23 + 2 unequal charges on the sphere S² with the Gaussian core exp(−3r²)

25 classical particles lie on the unit sphere in ℝ³: 23 of kind A with charge q = 1 and 2 of kind B with charge q = 2. A pair at chord distance r has the energy qq′ times exp(−3r²). Enclose the lowest total energy E₀.

Bounds are rounded outwards (lower ones down, upper ones up). Unless stated otherwise, gaps come from the printed bounds.

With t = x·y = 1 − r²/2, two unit charges have f(t) = exp(6t − 6). The zonal polynomials of S² are P₁ = t, P₂ = (3t² − 1)/2, P₃ = (5t³ − 3t)/2, P₄ = (35t⁴ − 30t² + 3)/8, … By the addition theorem, Σ_ij z_i z_j P_k(t_ij) ≥ 0 for any weights z.

First take z = q. Then any h = Σ c_k P_k ≤ f with c₁, c₂, … ≥ 0 gives E₀ ≥ [729c₀ − 31h(1)]/2, as Σq = 27 and Σq² = 31. That is the Delsarte–Yudin problem for M = 729/31 ≈ 23.516 equal particles. If their low multipoles vanished, a particle's partners would have Σ t^j = M⟨t^j⟩ − 1, with the uniform average ⟨t^j⟩, that is −1, 6.8387, −1, 3.7032, −1, 2.3594, … The best h of degree m touches f at the nodes t of their Gauss or Radau rule, with weights w, and proves 15.5 Σ w f. The table skips some m, and uses the unrounded t and w.
m | t (w) | f(t) | lower bound
1 | −0.044 (22.52) | 0.001899 | 0.6
2 | −1 (5.59), 0.271 (16.92) | 6.144×10⁻⁶, 0.01263 | 3.3
3 | −0.601 (11.12), 0.498 (11.4) | 6.748×10⁻⁵, 0.04923 | 8.70
4 | −1 (2.44), −0.335 (11.32), 0.598 (8.75) | 6.144×10⁻⁶, 0.0003328, 0.08944 | 12.19
5 | −0.793 (6), −0.078 (9.72), 0.665 (6.8) | 2.125×10⁻⁵, 0.001549, 0.1339 | 14.34
7 | −0.894 (3.15), −0.476 (6.42), 0.134 (7.45), 0.705 (5.5) | 1.158×10⁻⁵, 0.0001423, 0.005524, 0.1702 | 15.163

A single h touches f at the same t for all pairs, whatever their charges. Instead give pairs of the kinds a and b their own h_ab = c_ab + Σ G_k[a, b] P_k ≤ f. If the matrices G_k are positive semidefinite, each multipole term T_k = ½ Σ_ij q_i q_j G_k[a_i, a_j] P_k(t_ij) is nonnegative, and E is a constant plus Σ_pairs qq′(f − h_ab) + Σ T_k. A certificate of degree 4, checked in interval arithmetic, is
h_AA = 0.0568 + 0.1547 P₁ + 0.1674 P₂ + 0.1229 P₃ + 0.0534 P₄
h_AB = 0.0524 + 0.1343 P₁ + 0.1414 P₂ + 0.0963 P₃ + 0.0368 P₄
h_BB = 0.04664 + 0.1166 P₁ + 0.1195 P₂ + 0.0755 P₃ + 0.0254 P₄
The G_k pass an exact positivity test, with determinants 1.5×10⁻⁶, 1.0×10⁻⁵, 5.3×10⁻⁶, 2.1×10⁻⁶. The constant is qq′c_ab for each pair, less ½q² Σ_k G_k[a, a] for each particle:
E₀ ≥ 253 × 0.0568 + 92 × 0.0524 + 4 × 0.04664 − 11.5 × 0.4984 − 4 × 0.337 = 12.29816.

Semidefinite programs give the best certificates. The middle columns are the dual optimum's nearest shell with at least 0.05 partners, as t (partners), and are uncertified.
degree | A around A | A around B | B around B | lower bound | seconds
1 | −0.035 (22) | −0.066 (23) | −0.096 (1) | 0.6 | 0.09
2 | 0.284 (16.59) | 0.241 (16.91) | 0.199 (1) | 3.3 | 0.1
4 | 0.617 (8.61) | 0.543 (8.33) | 0.477 (1) | 12.34 | 0.2
6 | 0.725 (5.58) | 0.592 (6.5) | 0.523 (1) | 15.239 | 0.3
8 | 0.741 (4.98) | 0.622 (5.58) | 0.557 (1) | 15.4904 | 0.4
13 | 0.743 (4.89) | 0.622 (5.6) | 0.556 (1) | 15.4966 | 0.7
22 | 0.743 (4.87) | 0.622 (5.58) | 0.557 (1) | 15.4978 | 1.4

The best of 800 numerical descents (point group C2v) has its nearest pairs in these ranges (up to four in a row).
pairs | t (partners) | energy of all such pairs
A around A | 0.78 to 0.58 (4.78), 0.52 (0.35), 0.45 (0.35), 0.38 (0.35) | 12.5524
A around B | 0.63 to 0.61 (7), 3×10⁻⁵ to −3×10⁻⁵ (9), −0.61 to −0.63 (7) | 2.9878
B around B | −1 (1) | 2×10⁻⁵
So 15.4978 ≤ E₀ ≤ 15.5403. Relative to the correlation energy (the 13.54 saved over random positions), the gap is 2.8% with a single h of degree 7, and with matrices 110% at degree 1, 90% at 2, 24% at 4, 2.2% at 6, 0.37% at 8, 0.32% at 13 and 0.31% at 22.

From unrounded values, the last gap comes from f − h on AA pairs (20%), T₁₁ (18%), f − h on BB pairs (16%), T₇ (14%) and other terms, each no larger (32% in all). In the degree-22 certificate, the top eigenvectors of G₁, G₂, …, times the charges, weight a B 1.73, 1.67, 1.56, 1.35, 1.01, 0.4, −0.51, −2.34 times as much as an A, against the charge ratio 2.